Three electrons in a double well, in one dimension

Three electrons (ħ = m = 1) move in the continuum on the whole line, in the potential v(x) = −4/cosh²(x + 1.25) − 5/cosh²(x − 1.25). They have the softened Coulomb repulsion w(r) = 2/√(r² + 1). E is the lowest doublet.

Bounds, including those on v, orbital energies and Onsager's cost, are rounded outwards (lower ones down, upper ones up). Gaps and the percentage recovered come from the printed numbers.

Cutting the line at ±6 with Neumann conditions can only lower E, and v ≥ −0.002 outside. With one, two or three electrons out there, their repulsion dropped and the rest bounded as below, the energy is at least −6.162 − 0.002 = −6.164, −3.837 − 2 × 0.002 = −3.841 or −3 × 0.002 = −0.006. So a lower bound for |x| < 6 holds on the whole line, up to −6.164.

Inside the cuts, orbitals 1 to 5 have energies of at least −3.837, −3.046, −1.825, −0.934, −0.185. Dropping w gives E ≥ −2 × 3.837 − 3.046 = −10.720.

Onsager: w is positive definite, so the three electrons with countercharges 1.1 and 1.7 at −1.25 and 1.25 have energy ≥ 0, self-terms included. In place of their repulsion, v gains 1.1w(|x + 1.25|) + 1.7w(|x − 1.25|), at a cost of ½(3 + 1.1² + 1.7²)w(0) + 1.87w(2.5) ≤ 8.490. The new levels inside the cuts give E ≥ 2 × 0.065 + 0.307 − 8.490 = −8.053, recovering 80% of w's effect (about 3.34).

A preliminary trial state gives E ≤ −7.37. Bazley's inequality w ≥ P[P(w + c)⁻¹P]⁻¹P − c holds for any projection P and shift c > 0. If P keeps the orbital products with energy under the cutoff −7.37 + 3c, all others stay at or above −7.37, and a finite matrix gives the bound. Projected singly, the pairs in the orbitals (1,1,2), even or odd under exchange, would trade means for harmonic means:
pair | number | ⟨w⟩ | 1/⟨1/(w + 0.2)⟩ − 0.2
(1,1) even | 1 | 1.693 | 1.625
(1,2) odd | 1.5 | 0.908 − 0.052 ≈ 0.856 | 0.806
(1,2) even | 0.5 | 0.908 + 0.052 ≈ 0.960 | 0.863
First order is about −10.720 + 1.693 + 1.5 × 0.856 + 0.5 × 0.960 ≈ −7.263. The cutoff −6.77 keeps 19 doublets and gives −7.400. The best trial state's main configurations in the first eight orbitals have these uncertified weights.
orbitals | energy | in that matrix's lowest state | in the best trial state
(1,1,2) | −2 × 3.837 − 3.046 = −10.720 | 0.9479 | 0.9451
(1,1,3) | −2 × 3.837 − 1.825 = −9.499 | 0.0291 | 0.0296
(1,1,4) | −2 × 3.837 − 0.934 = −8.608 | 0.0105 | 0.0108
(1,2,3) | −3.837 − 3.046 − 1.825 = −8.708 | 0.0089 | 0.0084
(1,2,4) | −3.837 − 3.046 − 0.934 = −7.817 | 0.0023 | 0.0026
(2,3,3) | −3.046 − 2 × 1.825 = −6.696 | left out | 0.0010
(1,2,5) | −3.837 − 3.046 − 0.185 = −7.068 | 0.0005 | 0.0008
all others | – | 0.0008 | 0.0017

Rayleigh–Ritz with walls at ±6 gives upper bounds, and gaps are relative to w's effect, 3.34.
c | cutoff | Neumann states | lower | upper | gap | time
0.2 | −6.77 | 19 | −7.400 | −7.370 | 0.90% | 60 ms
0.7 | −5.27 | 46 | −7.3832 | −7.3764 | 0.20% | 60 ms
1.5 | −2.87 | 133 | −7.3798 | −7.3782 | 0.048% | 80 ms
3 | 1.63 | 507 | −7.37883 | −7.37864 | 0.0057% | 0.28 s
5 | 7.63 | 1311 | −7.378717 | −7.378690 | 0.00081% | 1.8 s
At the fixed cutoff 1.63, c = 0.15 gives −7.37926, c = 1.5 gives −7.37894, c = 3 gives −7.37883 and c = 3.3 gives only the omitted states' 1.63 − 3 × 3.3 = −8.27. Altogether −7.378717 ≤ E ≤ −7.378690.

Other repulsions give:
w | E
0.2/√(r² + 1) | [−10.37452, −10.37449]
0.5/√(r² + 1) | [−9.86319, −9.86313]
1/√(r² + 1) | [−9.02271, −9.02258]
3/√(r² + 1) | [−5.77800, −5.77782]